12 repelling beads joined by 15 springs

Classical beads a to l move in three dimensions. Each of the springs ab, al, bc, bl, cd, ch, de, dh, ef, eg, fg, hi, ij, ik, jk has the energy r²/2, and each of the 66 pairs of beads adds 1/r, r being their distance. Springs can cross. Enclose the lowest energy E₀.

Bounds are rounded outwards (lower ones down, upper ones up), the best c down, and energies in other dimensions up. Unless stated otherwise, gaps come from the printed bounds.

For any w > 0, 1/r ≥ m(w) − wr²/2 with m = (3/2)w^(1/3), and equality at w = 1/r³. Giving each pair a weight w leaves Σ m(w) plus a quadratic form in the positions, with the matrix Ω = L − L(w), where L is the springs' graph Laplacian and L(w) that of the weights. So Ω ⪰ 0 proves E₀ ≥ Σ m(w).

Equal weights. The degrees are 2, 3, 3, 3, 3, 2, 2, 3, 3, 2, 2, 2, and det(λ − L) = λ(λ − 1)(λ − 3)⁵(λ − 4)(λ² − 5λ + 1)². Its lowest nonzero root, 0.2087, must cover the eigenvalue 12w of L(w), so w = 0.01739 (rounded down) and E₀ ≥ 25.64.

Paths. There are 15, 12, 15, 12, 12 pairs at graph distances D = 1, 2, 3, 4, 5. Try w = c/D³. By Cauchy–Schwarz a pair's r² is at most D times the sum of r² along a shortest path, so it loads each spring there by c/D², shared equally among such paths. The loads, divided by c, are
bc de hi: 1 + 4/4 + 6/9 + 8/16 + 8/25 = 3.4867
cd ch dh: 1 + 2/4 + 5/9 + 4/16 + 4/25 = 2.4656
ab bl ef eg ij ik: 1 + 1/4 + 2/9 + 2/16 + 4/25 = 1.7572
al fg jk: 1
Loads up to 1 keep Ω ⪰ 0, so c ≈ 0.2868. The unrounded c gives m ≈ 0.98921, 0.49460, 0.32974, 0.24730, 0.19784 and E₀ ≥ 31.06. Testing Ω directly allows c = 0.3898, for 34.40.

Free weights. E is convex in the Gram matrix of the beads, so its minimum in 11 dimensions is easy to find, and its unrounded distances give the best w, here rounded down.
pairs | D | r | w | m | r in 3D
ab bl ef eg ij ik | 1 | 1.176 | 0.614 | 1.27491 | 1.18
al fg jk | 1 | 0.958 | 1.13 | 1.56237 | 0.96
bc de hi | 1 | 1.648 | 0.223 | 0.90962 | 1.65
cd ch dh | 1 | 1.338 | 0.417 | 1.12065 | 1.34
ac cl df dg hj hk | 2 | 2.764 | 0.0473 | 0.54247 | 2.76
bd bh ce ci di eh | 2 | 2.886 | 0.0416 | 0.51974 | 2.89
ad ah cf cg cj ck dj dk dl fh gh hl | 3 | 3.967 | 0.016 | 0.37798 | 3.97
be bi ei | 3 | 4.193 | 0.0135 | 0.35717 | 4.19
ae ai bf bg bj bk ej ek el fi gi il | 4 | 5.173 | 0.00722 | 0.28991 | 5.17
af ag aj ak fj fk fl gj gk gl jl kl | 5 | 6.091 | 0.00442 | 0.24617 | 6.05–6.13
Ω has the diagonal 0.145, 1.41, 1.701, 1.701, 1.41, 0.145, 0.145, 1.701, 1.41, 0.145, 0.145, 0.145, and exact elimination finds only the positive pivots 0.145, 0.379, 0.570, 1.34, 1.01, 0.01, 0.01, 0.218, 0.03, 0.007, 0.0003. So E₀ ≥ 36.840. Weights of 14 digits (0.03 s) give 36.86183, and with the best of 150 descents in 3D,
36.86183 ≤ E₀ ≤ 36.86196.

Relative to the upper bound, the gap is 30% with equal weights, 16% with paths, 6.7% with the best c and 0.00035% with free weights. The relaxed optimum spans 5 dimensions (numerically), with Σx² = 46.3, 46.3, 0.459, 0.459, 0.459 along its principal axes. The trial has Σx² = 46.3, 46.3, 1.38. Of the gap, from unrounded values, under 0.1% is the quadratic form Ω, and the tangents lose over 99.9%, led by the row of af (over 99.9%). The best energies found in 1D (48.2565) and in 2D (36.8780) obey the same bound.